A wire network of six cells at flux 1/10 per square

· 1 · ·
2 3 4 5
· 6 · ·

Equal digits mark the unit squares of one cell, and thin wires follow the cells' outlines. With f = 1/10 flux quanta per square, bound the lowest eigenvalue λ of (−i d/ds − a)², where a is the vector potential along a wire and junctions are Kirchhoff. In a superconductor, λ sets the Little–Parks shift of Tc.

Bounds are rounded outwards (lower ones down, upper ones up). Percentages come from the printed bounds.

From the picture's lower left corner, the junctions are at A(1, 2), B(2, 2), C(3, 2), D(1, 1), E(2, 1), F(3, 1). A ring of length P whose flux is δ from an integer costs at least (2πδ/P)². Share out each wire's kinetic energy among rings:

cells enclosed | wires | P | flux | level | share | share×level ≥
5 | CF CF′ | 4 | 1/10 | π²/400 | 1/2 | 0.0123
3, 6 | AB AD BE DE′ | 6 | 1/5 | π²/225 | 1/2 | 0.0219
2, 3, 6 | AB AD′ BE DE′ | 8 | 3/10 | 9π²/1600 | 1/2 | 0.0277
1, 2, 3, 4 | AB′ AD′ BC CF DE EF | 10 | 2/5 | 4π²/625 | 1/2 | 0.0315
1, 3, 4, 5 | AB′ AD BC CF′ DE EF | 10 | 2/5 | 4π²/625 | 1/2 | 0.0315

No wire's shares may exceed 1 in all, and each wire collects share×level from every ring through it. The phase θ is for later.

wire | cells beside it | ℓ | θ = 2πf∫x dy | share used | cost per probability
AB | 1, 3 | 1 | 0 | 1 | 0.0219 + 0.0277 = 0.0496
AB′ | 1 | 3 | −π/5 | 1 | 0.0315 + 0.0315 = 0.0630
AD | 2, 3 | 1 | −π/5 | 1 | 0.0219 + 0.0315 = 0.0534
AD′ | 2 | 3 | 0 | 1 | 0.0277 + 0.0315 = 0.0592
BC | 4 | 1 | 0 | 1 | 0.0315 + 0.0315 = 0.0630
BE | 3, 4 | 1 | −2π/5 | 1 | 0.0219 + 0.0277 = 0.0496
CF | 4, 5 | 1 | −3π/5 | 1 | 0.0123 + 0.0315 = 0.0438
CF′ | 5 | 3 | −4π/5 | 1 | 0.0123 + 0.0315 = 0.0438
DE | 3, 6 | 1 | 0 | 1 | 0.0315 + 0.0315 = 0.0630
DE′ | 6 | 3 | π/5 | 1 | 0.0219 + 0.0277 = 0.0496
EF | 4 | 1 | 0 | 1 | 0.0315 + 0.0315 = 0.0630

The cheapest wire bounds the whole, so λ ≥ 0.0438, set by CF and CF′. From above, London's trial state has constant modulus. If its phase winds (0, 0, 0, 0, 0, 0) times around the cells, its loop currents 2πj obey Kirchhoff's equations, with lengths as resistances and winding − flux as the source:

4j₁ − j₃ = −1/10
4j₂ − j₃ = −1/10
−j₁ − j₂ + 4j₃ − j₄ − j₆ = −1/10
−j₃ + 4j₄ − j₅ = −1/10
−j₄ + 4j₅ = −1/10
−j₃ + 4j₆ = −1/10

Thus j ≈ (−0.042458, −0.042458, −0.069832, −0.051955, −0.037989, −0.042458), and Σj×(right side) ≈ 0.028715. Times 4π², over the total length 19, this gives λ ≤ 0.05967. The windings (0, 0, 0, 0, 0, 1) give the next-lowest value, 0.4463.

Solving on each wire gives an exact count. The levels below k² number Σ⌊kℓ/π⌋ plus the negative pivots of the Hermitian matrix with diagonal Σ cot kℓ and off-diagonals −Σexp(iθ)/sin kℓ.

Here every kℓ is below π, so only the pivots count.

k | pivots, A to F | count
0.244 | 10.3, 10.3, 7.48, 6.42, 5.20, 0.0011 | 0
0.2441 | 10.3, 10.3, 7.48, 6.42, 5.20, −0.0026 | 1

The count gives 0.059536 ≤ λ ≤ 0.059585. The rings reach 74% of that upper bound, and London's exceeds it by 0.14%.

The three methods at this and other fields:

flux f | rings' bound, best shares | λ | London's bound | windings
1/12 | 0.0312 | 0.0413 to 0.0414 | 0.0415 | (0, 0, 0, 0, 0, 0)
1/10 | 0.0450 | 0.059536 to 0.059585 | 0.0597 | (0, 0, 0, 0, 0, 0)
1/6 | 0.109 | 0.164 to 0.165 | 0.166 | (0, 0, 0, 0, 0, 0)
1/4 | 0.155 | 0.270 to 0.271 | 0.344 | (0, 0, 1, 0, 0, 0)
1/3 | 0.198 | 0.349 to 0.350 | 0.393 | (0, 0, 1, 0, 0, 0)
5/12 | 0.239 | 0.456 to 0.457 | 0.516 | (0, 0, 1, 0, 1, 0)
1/2 | 0.367 | 0.514 to 0.515 | 0.598 | (0, 0, 1, 0, 1, 0)